Raising a lower bound one operator at a time: one B–H σ bond and two empty orbitals of [H₂B···H···CH₂CH₃]⁺ with H1 2.46 Å from B and 1.09 Å from C5

The reacting complex [H₂B···H···CH₂CH₃]⁺, with H1 2.46 Å from B and 1.09 Å from C5, in a straight line. Its heavy atoms lie in the xy plane. Bond lengths in Å: B–H3 1.16. We keep 2 electrons in 4 localized RHF/6-31G* orbitals, and freeze the other 22. Filled in the mean field: 1 = σ(B–H3). Empty: 2 = pz(B), 3 = p(B), 4 = σ*(B–H3).

Let a_p and b_p remove an up and a down electron from orbital p, and E_pq = a_p†a_q + b_p†b_q. Then H = Σ h_pq E_pq + ½ Σ (pq|rs) (E_pq E_rs − δ_qr E_ps) is defined by these rounded integrals, with h_pq = h_qp and (pq|rs) = (qp|rs) = (rs|pq). Any others are set to zero. That can drop small repulsion integrals, apart from their mean field, which we add to h. With that and the rounding, this H is only a model of the active space. Energies are in millihartree.
h11 = −1577, h22 = −1018, h33 = −1000, h44 = −741, h13 = −20, h14 = 33, h34 = 109
(11|11) = 654, (11|22) = 427, (11|33) = 417, (11|44) = 605, (22|22) = 481, (22|33) = 435, (22|44) = 406, (33|33) = 505, (33|44) = 401, (44|44) = 618
(12|12) = 42, (13|13) = 39, (14|14) = 143, (23|23) = 29, (24|24) = 29, (34|34) = 28
(11|13) = 20, (11|14) = −33, (11|34) = −8, (22|14) = 73, (22|34) = 5, (33|13) = −18, (33|14) = 76, (33|34) = −3, (44|13) = 15, (44|14) = −76, (44|34) = −7
(12|23) = −9, (12|24) = 31, (13|14) = −16, (13|34) = 26, (23|24) = −7

E₀ is the lowest energy of this finite-basis H for 2 electrons with total spin 0. ⟨H⟩ is linear in the moments γ_pq = ⟨E_pq⟩ and Γ(pq|rs) = ⟨E_pq E_rs⟩ − δ_qr γ_ps, the spin-free one- and two-electron reduced density matrices (RDMs). As H is real, we can take the state to be real, with γ_pq = γ_qp and Γ(pq|rs) = Γ(rs|pq) = Γ(qp|sr). Minimizing ⟨H⟩ over all values of the moments that meet a chosen set of necessary conditions is a semidefinite program, and gives a lower bound (the variational 2-RDM method, or bootstrap).

Our operators are the excitations E_pq, the triplet excitations M_pq = √6 b_p†a_q, the singlet pairs S_pq = b_q a_p + b_p a_q, the triplet pairs T_pq = √6 a_q a_p, the hole pairs S† and T†, and c_p = √2 a_p and c†. The square roots only clear fractions. Averaging a state over all directions of its spin leaves γ and Γ unchanged, so we always do so, for trial states too. Then γ and Γ determine the averages of our operators' products. Normal ordering gives
⟨E_pq†E_rs⟩ = δ_pr γ_qs + Γ(qp|rs)
⟨M_pq†M_rs⟩ = 3δ_pr γ_qs − Γ(qp|rs) − 2Γ(qs|rp)
⟨S_pq†S_rs⟩ = Γ(pr|qs) + Γ(ps|qr)
⟨T_pq†T_rs⟩ = Γ(pr|qs) − Γ(ps|qr)

The N-representability conditions that we impose are:
- Sum rules, two for the number of electrons and one for the total spin: R = Σ γ_pp − 2, R_pq = Σ_r Γ(pq|rr) − γ_pq and V_pq = Σ_r Γ(pr|rq) − γ_pq are zero.
- Box bounds: 0 ≤ γ_pp ≤ 2, 0 ≤ Γ(pp|qq) ≤ 4, and any other γ is within ±1 and Γ within ±2.
- ⟨A†A⟩ ≥ 0 for each single operator A above.
- The square O†O has ⟨O†O⟩ ≥ 0 for every real combination O of the operators in a chosen basis, so that their moment matrix ⟨A†B⟩ is positive semidefinite. It has a block for each type of operator, and the constant 1 counts as type E. Complete blocks give the P (S, T), Q (S†, T†) and G (E, M) conditions. With only two electrons, P alone would already be exact.

This H is small enough to diagonalize, so we do that first. To make a trial state, we take the main kets of the exact lowest state, and optimize and round their amplitudes. This trial state, which we don't normalize, gives an upper bound. In its kets, pq creates the singlet pair a_p†b_q† + a_q†b_p†, and pp creates a_p†b_p†.
ψ = 200|11⟩ − 18|44⟩ − 8|22⟩ − 8|33⟩ + 5|34⟩
Its energy is U ≈ −2516.566, and its correlation energy, counted from its first ket, is 16.6. The orbitals hold 1.98, 0.00, 0.00 and 0.02 electrons. By the gap we mean U minus the lower bound, and by a gain or loss a rise or fall of the lower bound. We also solve with complete blocks beforehand, and use that bound and E₀ to judge our progress and decide when to stop.

We start with the operators that act on a single orbital:
Complete blocks: c, c†
Block E: 1, E11, E22, E33, E44
Block M: M11, M22, M33, M44
Block S: S11, S22, S33, S44
Block S†: S11†, S22†, S33†, S44†
The bound is then −4486.

At each step we look for single operators or small groups that would rule out the current minimizer, and shortlist them, mainly by cheap estimates that use ψ. We try each candidate by solving again, and keep the one that raises the bound most per operator. Those that we show or work through are picked afterwards: the winner, and a sample that favours large gains and violations. Choices are made before rounding, and ties or very near ties are broken arbitrarily. Gains, losses and computed bounds follow from the rounded gaps, so a very small gain or loss shows as zero. Moments, matrix entries, weights and other diagnostics are each rounded from unrounded values, so they can disagree in the last digits, or show as zero when small. Numbers are computed in floating point unless they are called proved. Proved bounds are rounded outwards, and the windows between them come from the printed numbers, as do percentages. By the minimizer we mean the optimal moments, taken near their analytic centre if they aren't unique.

The dual solution is a certificate: it writes ⟨H⟩ as the bound plus nonnegative terms, such as weighted squares. A term's slack is its value in ψ, so the slacks add up to the gap and show where the bound, or ψ, falls short. In a tight certificate, an operator's square can therefore have a large weight only if the operator nearly annihilates ψ. A certificate's split into squares isn't unique, so squares that we quote in different places can come from different splits. In tables, O combines the new operators, and perhaps some already in the basis, so that its square has a negative average at the minimizer.

Step 1. The gap is 1969. We try 25 candidates, and show 10.
Terms with most slack, taking at most one from each block: 141(2 + Γ(12|24)) has 282; 139(2 + Γ(14|33)) has 278; 133(2 + Γ(14|22)) has 266.
The off-diagonal moments that lower the minimizer's energy most, relative to ψ, are Γ(14|33) = −2 (0.00 in ψ; coefficient 152 in ⟨H⟩, counting every term with this moment), Γ(14|44) = 2 (0.00 in ψ; coefficient −152 in ⟨H⟩), Γ(14|22) = −2 (0.00 in ψ; coefficient 146 in ⟨H⟩) and Γ(12|24) = −2 (0.00 in ψ; coefficient 62 in ⟨H⟩).
add | O | ⟨O†O⟩ | in ψ | gain
E13 | E13 − E22 | −4.0 | 0.01 | 212
E13, E14 | E13 − E14 − E22 | −12 | <0.1 | 1479
E14 | E14 + E22 | −4.0 | 0.02 | 1233
M13 | M11 − M13 | −13 | <0.1 | 207
M14 | M11 + M14 | −12 | 0.1 | 1236
M31 | M11 − M22 − M31 | −18 | 5.9 | 173
M41 | M41 + M44 − 0.9 M22 | −18 | 5.9 | 1138
S13 | S13 − S22 | −8.0 | 0.01 | 187
S14 | S14 + S22 | −8.0 | 0.01 | 1323
S14† | S11† − S14† | −7.9 | 0.06 | 1231
We keep S14, which takes a singlet pair from σ(B–H3) and σ*(B–H3). Since S14 takes an electron from the nearly empty σ*(B–H3), it nearly annihilates ψ, and its square averages to about 0 there. The new certificate has S14 in the square of S14 − 0.36 S44 − 0.27 S11 + 0.06 S22 + …, with weight 245, and its cross terms with S14 supply all of the coefficient 62 of Γ(12|42) in ⟨H⟩.

Step 2. The gap is 646. We try 22 candidates, and show 9.
Terms with most slack: 66(2 − Γ(13|33)) has 132; the square of c4 + 0.26 c1 − 0.04 c3 with weight 512 has 76; 32(2 − Γ(13|14)) has 62.
Off the diagonal, the energy is lowered most by Γ(14|33) = −2 (0.00 in ψ; coefficient 152 in ⟨H⟩), Γ(12|24) = −2 (0.00 in ψ; coefficient 62 in ⟨H⟩) and Γ(11|13) = −2 (0.00 in ψ; coefficient 40 in ⟨H⟩).
The minimizer has Γ(11|13) = −2 (0.00 in ψ; coefficient 40 in ⟨H⟩) and Γ(13|41) = 2 (0.00 in ψ; coefficient −32 in ⟨H⟩). For A = M11, B = M13, C = M43 and D = M31,
⟨A†A⟩ = 3γ11 − 3Γ(11|11) = 0.33
⟨A†B⟩ = 3γ13 − 3Γ(11|13) = 6.53, ⟨B†B⟩ = 3γ33 − 2Γ(11|33) − Γ(13|31) = 0.05
⟨A†C⟩ = −Γ(11|34) − 2Γ(13|41) = −6, ⟨B†C⟩ = −Γ(13|34) − 2Γ(14|33) = 2.88, ⟨C†C⟩ = 3γ33 − 2Γ(33|44) − Γ(34|43) = 0.05
⟨A†D⟩ = −3Γ(11|13) = 6, ⟨B†D⟩ = −3Γ(13|13) = 0.51, ⟨C†D⟩ = −3Γ(13|43) = 0.13, ⟨D†D⟩ = 3γ11 − 2Γ(11|33) − Γ(13|31) = 5.58
So O = A − 0.8B + 0.7C − 0.3D has ⟨O†O⟩ = −25, against 0.7 in ψ.
Adding M13, M31 and M43 would constrain Γ(13|33), Γ(13|22), Γ(11|34), Γ(12|23) and 6 more, whose box-bound terms have slack 132 + 60 + 41 + 36 + 95 = 364. They gain 289, and separately they gain 207, 174 and 69.
Other candidates:
add | O | ⟨O†O⟩ | in ψ | gain
E13 | E13 − E22 | −4.0 | 0.01 | 215
E34 | E33 + E34 | −3.9 | 0.01 | 67
M13 | M11 − M13 | −13 | <0.1 | 207
M13, M34, M43 | M11 − 0.7 M13 + 0.7 M43 + 0.5 M34 | −26 | <0.1 | 288
M13, M43 | M11 − 0.9 M13 + 0.8 M43 | −25 | <0.1 | 285
M43 | M22 − M43 | −12 | <0.1 | 69
S13 | S13 − S22 | −8.0 | 0.01 | 259
S14† | S11† − S14† | −3.3 | 0.06 | 133
We keep S13, which takes a singlet pair from σ(B–H3) and p(B). Since S13 takes an electron from the nearly empty p(B), it nearly annihilates ψ, and its square averages to about 0 there. The new certificate has S13 in the square of S13 − 0.19 S33 − 0.1 S14 − 0.05 S22 + …, with weight 88, and its cross terms with S13 supply −18 of the coefficient −32 of Γ(13|41) in ⟨H⟩.

Step 3. The gap is 387. We try 24 candidates, and show 11.
Terms with most slack: the square of c4 + 0.26 c1 − 0.04 c3 with weight 513 has 76; 32(2 − Γ(13|14)) has 62.
Off the diagonal, the energy is lowered most by Γ(14|33) = −2 (0.00 in ψ; coefficient 152 in ⟨H⟩), Γ(12|24) = −2 (0.00 in ψ; coefficient 62 in ⟨H⟩), Γ(13|14) = 2 (0.05 in ψ; coefficient −32 in ⟨H⟩) and Γ(13|44) = −1.78 (0.00 in ψ; coefficient 30 in ⟨H⟩).
The minimizer has Γ(22|34) = −2 (0.00 in ψ; coefficient 10 in ⟨H⟩) and Γ(13|22) = 2 (0.00 in ψ; coefficient 0 in ⟨H⟩). For A = E22, B = E13, C = E43 and D = E34,
⟨A†A⟩ = γ22 + Γ(22|22) = 0.01
⟨A†B⟩ = Γ(13|22) = 2, ⟨B†B⟩ = γ33 + Γ(13|31) = 0.02
⟨A†C⟩ = Γ(22|34) = −2, ⟨B†C⟩ = Γ(13|34) = 1.12, ⟨C†C⟩ = γ33 + Γ(34|43) = 0.02
⟨A†D⟩ = Γ(22|34) = −2, ⟨B†D⟩ = Γ(13|43) = −0.04, ⟨C†D⟩ = Γ(34|34) = 0.01, ⟨D†D⟩ = γ44 + Γ(34|43) = 0.12
So O = A − 0.7B + 0.7C + 0.5D has ⟨O†O⟩ = −8.6, against 0.02 in ψ.
Adding E13, E34 and E43 would constrain Γ(13|22), Γ(22|34), Γ(33|34) and Γ(34|44), whose box-bound terms have slack 60 + 16 + 12 + 4 = 92. They gain 109, and separately they gain 65, 32 and 32.
Other candidates:
add | O | ⟨O†O⟩ | in ψ | gain
E13 | E13 − E22 | −4.0 | 0.01 | 65
M13 | M13 + M22 | −12 | <0.1 | 59
M14, M34, M43 | M33 − 0.9 M34 − 0.6 M43 + 0.5 M14 | −23 | 0.1 | 247
M34 | M33 − M34 | −11 | 0.1 | 28
M43 | M33 − M43 | −12 | <0.1 | 31
S34 | S22 − S34 | −8.0 | 0.02 | 173
S13† | S11† + 0.9 S13† | −0.63 | 0.066 | 5
S14† | S11† − S14† | −3.3 | 0.06 | 134
S34† | S11† − 0.8 S34† | −5.1 | 1.2 | 89
T13, T34 | T13 − T34 | −6.2 | 0 | 19
We keep S34, which takes a singlet pair from p(B) and σ*(B–H3). To see why S34 and S11 go together, note that S34|34⟩ = S11|11⟩. These kets have amplitudes 5 and 200 in ψ, so they cancel in S34 − 0.025 S11. Its square averages to 0 in ψ, against 0.0025 for S34 alone. The new certificate has S34 in the square of S34 + 0.04 S14 − 0.04 S11 + …, with weight 217, and its cross terms with S34 supply all of the coefficient −32 of Γ(13|14) in ⟨H⟩.

Step 4. The gap is 213.9. We try 22 candidates.
Slack in each block or other part of the certificate, leaving out any that rounds to zero: box bounds 72, S 61, c 81.
Off the diagonal, the energy is lowered most by Γ(14|33) = −1.17 (0.00 in ψ; coefficient 152 in ⟨H⟩), Γ(12|24) = −2 (0.00 in ψ; coefficient 62 in ⟨H⟩), Γ(13|44) = −1.55 (0.00 in ψ; coefficient 30 in ⟨H⟩) and Γ(11|34) = 1.91 (0.00 in ψ; coefficient −16 in ⟨H⟩).
As a check, we then solve for each operator not yet in block E, with these gains: E12 → 0.0; E13 → 39.4; E14 → 149.4; E21 → 0.0; E23 → 0.0; E24 → 0.0; E31 → 25.1; E32 → 0.0; E34 → 15.6; E41 → 66.2; E42 → 0.0; E43 → 15.7.
And for each not yet in block M: M12 → 0.0; M13 → 39.8; M14 → 154.7; M21 → 0.0; M23 → 0.0; M24 → 0.0; M31 → 17.5; M32 → 0.0; M34 → 17.4; M41 → 107.5; M42 → 0.0; M43 → 15.8.
And for each not yet in block S†: S12† → 0.0; S13† → 16.4; S14† → 127.6; S23† → 0.0; S24† → 0.0; S34† → 0.0.
The best of these is also the best of our candidates. We keep M14, which moves an electron from σ*(B–H3) to σ(B–H3) and flips its spin.

Step 5. The gap is 59.2. We try 22 candidates, and show 11.
Slack by part: box bounds 40, M 3, S 9, c 7.
Terms with most slack: 12(2 − Γ(13|22)) has 24; 8.0(2 + Γ(22|34)) has 16; the square of S13 + 0.69 S44 + 0.34 S14 + 0.26 S11 + … with weight 65 has 9.
(a) The minimizer has Γ(11|34) = 1.99 (0.00 in ψ; coefficient −16 in ⟨H⟩), γ33 = 0.06, γ34 = −0.03, γ44 = 0.03, Γ(11|33) = 0.05, Γ(11|44) = 0.00, Γ(13|31) = 0.05, Γ(13|41) = −1.98 and Γ(14|41) = 0.00. For O = M13 + M14,
⟨O†O⟩ = [3γ33 − 2Γ(11|33) − Γ(13|31)] + [3γ44 − 2Γ(11|44) − Γ(14|41)] + 2[3γ34 − 2Γ(11|34) − Γ(13|41)] = 0.03 + 0.09 − 4.18 = −4.06, against 0.03 in ψ.
Adding M13 would constrain Γ(13|22), whose box-bound term has slack 24. It gains 57.1.
(b) The minimizer has Γ(22|34) = −2 (0.00 in ψ; coefficient 10 in ⟨H⟩), Γ(23|42) = 1.96 (0.00 in ψ; coefficient −14 in ⟨H⟩), Γ(22|33) = 0, Γ(22|44) = 0, Γ(23|32) = 0 and Γ(24|42) = 0. For O = T23 + T24,
⟨O†O⟩ = [Γ(22|33) − Γ(23|32)] + [Γ(22|44) − Γ(24|42)] + 2[Γ(22|34) − Γ(23|42)] = 0.00 + 0.00 − 7.92 = −7.92, against 0 in ψ.
Adding T23 and T24 would constrain Γ(22|34), whose box-bound term has slack 16. They gain 15.8.
(c) The minimizer has γ22 = 0.00, Γ(22|22) = 0.00, Γ(33|44) = 0.00 and Γ(34|43) = 0.00. For O = M22 + M34,
⟨O†O⟩ = [3γ22 − 3Γ(22|22)] + [3γ44 − 2Γ(33|44) − Γ(34|43)] − 2[Γ(22|34) + 2Γ(23|42)] = 0.00 + 0.09 − 3.84 = −3.75, against 0.05 in ψ.
Adding M34 would constrain Γ(22|34), whose box-bound term has slack 16. It gains 32.4.
Gains from other candidates: E13 → 39.7; E14 → 3.9; M31 → 31.4; M43 → 20.3; S12 and S23 → 17.3; S13† → 17.0; T12 and T23 → 16.3; T13† and T14† → 15.6.
We keep M13, which moves an electron from p(B) to σ(B–H3) and flips its spin.

If a square averages to −v at the minimizer, forcing it up to zero should raise the bound by about kv²/2, where k is its stiffness. A new operator often gains more than that, since it allows other squares too. One extra solve gives the stiffness of every square: 1/k = gᵀ(∇²Φ)⁻¹g, where g is the gradient of that average with respect to the independent moments, and Φ = −μ Σ log det is the interior-point solver's barrier, summed over the blocks and scalar inequalities, at the central path's point with μ = gap/200. These estimates can be a poor guide, so we leave them out at steps where box bounds account for much of the gap, and out of a step's table, or its set of worked examples, if that has an estimate far above the gap.

Step 6. The gap is 2.096. We try 19 candidates, and show 11.
Terms with most slack: the square of M11 + 0.71 M44 + 0.4 M14 + 0.2 M33 + … with weight 122 has 1.1; the square of c3 + 0.63 c4 + … with weight 150 has 0.5; the square of S44 + 0.71 S33 + 0.61 S34 + 0.58 S14 + … with weight 129 has 0.34.
(a) The minimizer has γ14 = −0.018 (0.000 in ψ; coefficient 66 in ⟨H⟩). For A = M14, B = M11 and C = M41,
⟨A†A⟩ = 3γ44 − 2Γ(11|44) − Γ(14|41) = 0.061
⟨A†B⟩ = 3γ14 − 3Γ(11|14) = −0.024, ⟨B†B⟩ = 3γ11 − 3Γ(11|11) = 0.011
⟨A†C⟩ = −3Γ(14|14) = 0.59, ⟨B†C⟩ = −3Γ(11|14) = 0.03, ⟨C†C⟩ = 3γ11 − 2Γ(11|44) − Γ(14|41) = 5.90
So O = A + 0.9B − 0.1C has ⟨O†O⟩ = −0.038, against 0.0043 in ψ.
Adding M41 would give the enlarged matrix the lowest eigenvalue −0.025, whose eigenvector's square has stiffness 6800, which suggests a gain of 2.1, except that a gain can't exceed the gap. It gains 1.287.
(b) The minimizer has Γ(13|22) = 0.006 (0.000 in ψ; coefficient 0 in ⟨H⟩) and Γ(12|23) = 0.0018 (0.0000 in ψ; coefficient −18 in ⟨H⟩). For A = S23 and B = S12,
⟨A†A⟩ = Γ(22|33) + Γ(23|32) = 0
⟨A†B⟩ = Γ(12|23) + Γ(13|22) = 0.0074, ⟨B†B⟩ = Γ(11|22) + Γ(12|21) = 0.004
So O = A − 0.8B has ⟨O†O⟩ = −0.0093, against 0 in ψ.
Adding S12 and S23 would give eigenvalue −0.0057 and stiffness 19000, so we expect 0.31. They gain 0.274, though neither helps alone.
(c) The minimizer has Γ(23|42) = −0.013 (0.000 in ψ; coefficient −14 in ⟨H⟩) and γ34 = −0.013 (−0.006 in ψ; coefficient 218 in ⟨H⟩). For A = M43, B = M22 and C = M44,
⟨A†A⟩ = 3γ33 − 2Γ(33|44) − Γ(34|43) = 0.022
⟨A†B⟩ = −Γ(22|34) − 2Γ(23|42) = 0.026, ⟨B†B⟩ = 3γ22 − 3Γ(22|22) = 0.01
⟨A†C⟩ = 3γ34 − 3Γ(34|44) = −0.026, ⟨B†C⟩ = −Γ(22|44) − 2Γ(24|42) = 0, ⟨C†C⟩ = 3γ44 − 3Γ(44|44) = 0.00
So O = A − 0.9B + 0.9C has ⟨O†O⟩ = −0.064, against 0.0018 in ψ.
Adding M43 would give eigenvalue −0.029 and stiffness 700, so we expect 0.29. It gains 0.914.
Gains from other candidates: E14 → 0.026; E14 and E41 → 0.570; M34 → 0.902; S12 and S24 → 1.260; S14† → 0.580; T12, T23 and T24 → 0.187; T13 and T14 → 0.056; T14 and T34 → 0.018.
We keep M41, which moves an electron from σ(B–H3) to σ*(B–H3) and flips its spin. Note that M14|44⟩ = −M41|11⟩. These kets have amplitudes −18 and 200 in ψ, so they cancel in M14 − 0.09 M41. Its square averages to 0.0037 in ψ, against 0.052 for M14 alone. The new certificate has M41 in the square of M11 + 0.81 M14 + 0.18 M33 − 0.07 M41 + …, with weight 61, and its cross terms with M41 supply 22 of the coefficient 143 of Γ(14|14) in ⟨H⟩.

Step 7. The gap is 0.809. We try 19 candidates, and show 9.
(a) The minimizer has Γ(23|42) = −0.021 (0.000 in ψ; coefficient −14 in ⟨H⟩), γ22 = 0.003, γ33 = 0.007, Γ(22|22) = 0.003, Γ(22|34) = 0.011, Γ(33|44) = 0.001 and Γ(34|43) = 0.001. For O = M22 − 0.8 M43,
⟨O†O⟩ = [3γ22 − 3Γ(22|22)] + 0.64[3γ33 − 2Γ(33|44) − Γ(34|43)] + 1.6[Γ(22|34) + 2Γ(23|42)] = 0.000 + 0.012 − 0.050 = −0.038, against 0.0061 in ψ.
Adding M43 would give eigenvalue −0.033 and stiffness 1100, so we expect 0.60. It gains 0.664.
(b) The minimizer has Γ(23|42) = −0.021 (0.000 in ψ; coefficient −14 in ⟨H⟩). For A = M22 and B = M34,
⟨A†A⟩ = 3γ22 − 3Γ(22|22) = 0
⟨A†B⟩ = −Γ(22|34) − 2Γ(23|42) = 0.031, ⟨B†B⟩ = 3γ44 − 2Γ(33|44) − Γ(34|43) = 0.05
So O = A − 0.5B has ⟨O†O⟩ = −0.019, against 0.012 in ψ.
Adding M34 would give eigenvalue −0.025 and stiffness 1300, so we expect 0.41. It gains 0.663.
(c) The minimizer has Γ(22|33) = 0, Γ(22|44) = 0, Γ(23|32) = 0 and Γ(24|42) = 0. For O = S23 + S24,
⟨O†O⟩ = [Γ(22|33) + Γ(23|32)] + [Γ(22|44) + Γ(24|42)] + 2[Γ(22|34) + Γ(23|42)] = 0.000 + 0.000 − 0.020 = −0.020, against 0 in ψ.
Adding S23 and S24 would give eigenvalue −0.010 and stiffness 11000, so we expect 0.55. They gain 0.664, though neither helps alone.
Gains from other candidates: E23 and E24 → 0.560; E34 → 0.161; E43 → 0.367; M34 and M43 → 0.664; T12 and T24 → 0.019; T13 and T14 → 0.664.
We keep M43, which moves an electron from p(B) to σ*(B–H3) and flips its spin.

With 7 operators added, the bound is −2516.711 and the gap is 0.145. We stop here, because little is left to gain in this way.

Completing every block, which gives all of P, Q and G, would leave a gap of 0.145. Adding the T1 and T2 conditions as well, ⟨O†O + OO†⟩ ≥ 0 for every cubic O, would leave 0.145.

To see which of the first 6 choices still matter, we take each out of the final basis in turn:
operators | gain when added | loss if removed now
S14 | 1323 | 229.0
S13 | 259 | 36.1
S34 | 173 | 33.9
M14 | 154.7 | 39.9
M13 | 57.1 | 8.60
M41 | 1.287 | 1.037

Call an orbital full if it holds over 1.5 electrons in ψ, empty if under 0.5, and otherwise half-full. This is what the bound loses when a whole class of operators is taken out of the basis, leaving aside the constant and any linear operators:
block | takes electrons from | puts them into | operators | loss
E | full | full | 1 | 0.000
E | empty | empty | 3 | 0.000
M | full | full | 1 | 0.000
M | empty | full | 2 | 72.8
M | empty | empty | 4 | 56.7
M | full | empty | 1 | 1.037
S | full, full | – | 1 | 9.73
S | empty, full | – | 2 | 277.7
S | empty, empty | – | 4 | 380
S† | – | full, full | 1 | 0.000
S† | – | empty, empty | 3 | 0.000

For a proof in whole numbers, we take the conditions that we chose, and leave out operators or split blocks wherever that loses little. We then search for whole numbers near their sum-of-squares certificate for 400⟨H⟩, by lattice reduction and simulated annealing, having found nothing good enough for 40⟨H⟩ or 100⟨H⟩. Each Gram matrix Z below is given by its lower triangle. It is positive semidefinite, since in Gaussian elimination every pivot is positive, and so Σ Z_AB ⟨A†B⟩ ≥ 0.

M11: 50517
M14: 18705 18576
M44: 11394 6910 16394
M13: −3728 6683 2261 6052
M43: 5083 2332 7584 377 3961
M33: 3697 3841 4527 1966 1322 2610
M41: −1685 −1428 −438 −420 −139 −264 113
Pivots: 50517, 11650, 13202, 80, 97, 12, 0.04

S34: 189069
S44: 10376 137404
S22: −1400 2900 96148
S14: 7983 −26292 6200 89366
S33: 1783 2800 2900 5200 87120
S13: 5531 3498 −1800 13249 1149 4341
S11: −3830 12158 4200 −1870 3900 208 1502
Pivots: 189069, 136835, 96073, 83320, 86609, 1794, 0.003

Single squares, with |O|² = O†O: 182699|T12|²
Sum rules: −503336 R + 169348 R11 + 58400 R14 − 185596 R22 + 12433 R33 + 4000 R34 − 24126 R44 + 109999 V11 − 7200 V13 + 24800 V14 + 89500 V22 − 77900 V33 − 5600 V34 − 77900 V44
Subtract the averages of all these from 400⟨H⟩. For example, these coefficients of 400⟨H⟩ split as follows:
γ34: 87200 = 85602 (M) + 1600 (sum rules) − 2 (remainder)
Γ(12|12): 16800 = 16800 (S)
Γ(13|13): 15600 = 15600 (S)
Γ(13|14): −12800 = 2520 (M) − 15320 (S)
Γ(14|14): 57200 = 8568 (M) + 48632 (S)
Γ(23|23): 11600 = 11600 (S)
Γ(24|24): 11600 = 11600 (S)
Γ(34|34): 11200 = 11200 (S)
Γ(34|44): −5600 = −45504 (M) + 41504 (S) − 1600 (sum rules)
The remainder is −1006672 − 7γ11 + 2γ13 − 2γ14 + 40γ22 − 2γ34 + 4349Γ(11|22) + 176Γ(11|33) + 67578Γ(11|44) + 347163Γ(22|33) + 372122Γ(22|44) + 57Γ(33|33), which by the box bounds is at least −1006692.
So E₀ ≥ −1006692/400. The computed bound was −2516.711, so this shorter proof gives up 0.019.

With the trial state, we have proved −2516.730 ≤ E₀ ≤ −2516.566, a window of 0.164, or 1.0% of ψ's correlation energy. Our earlier diagonalization gave E₀ ≈ −2516.711, so the lower bound is off by 0.019 and the upper by 0.145.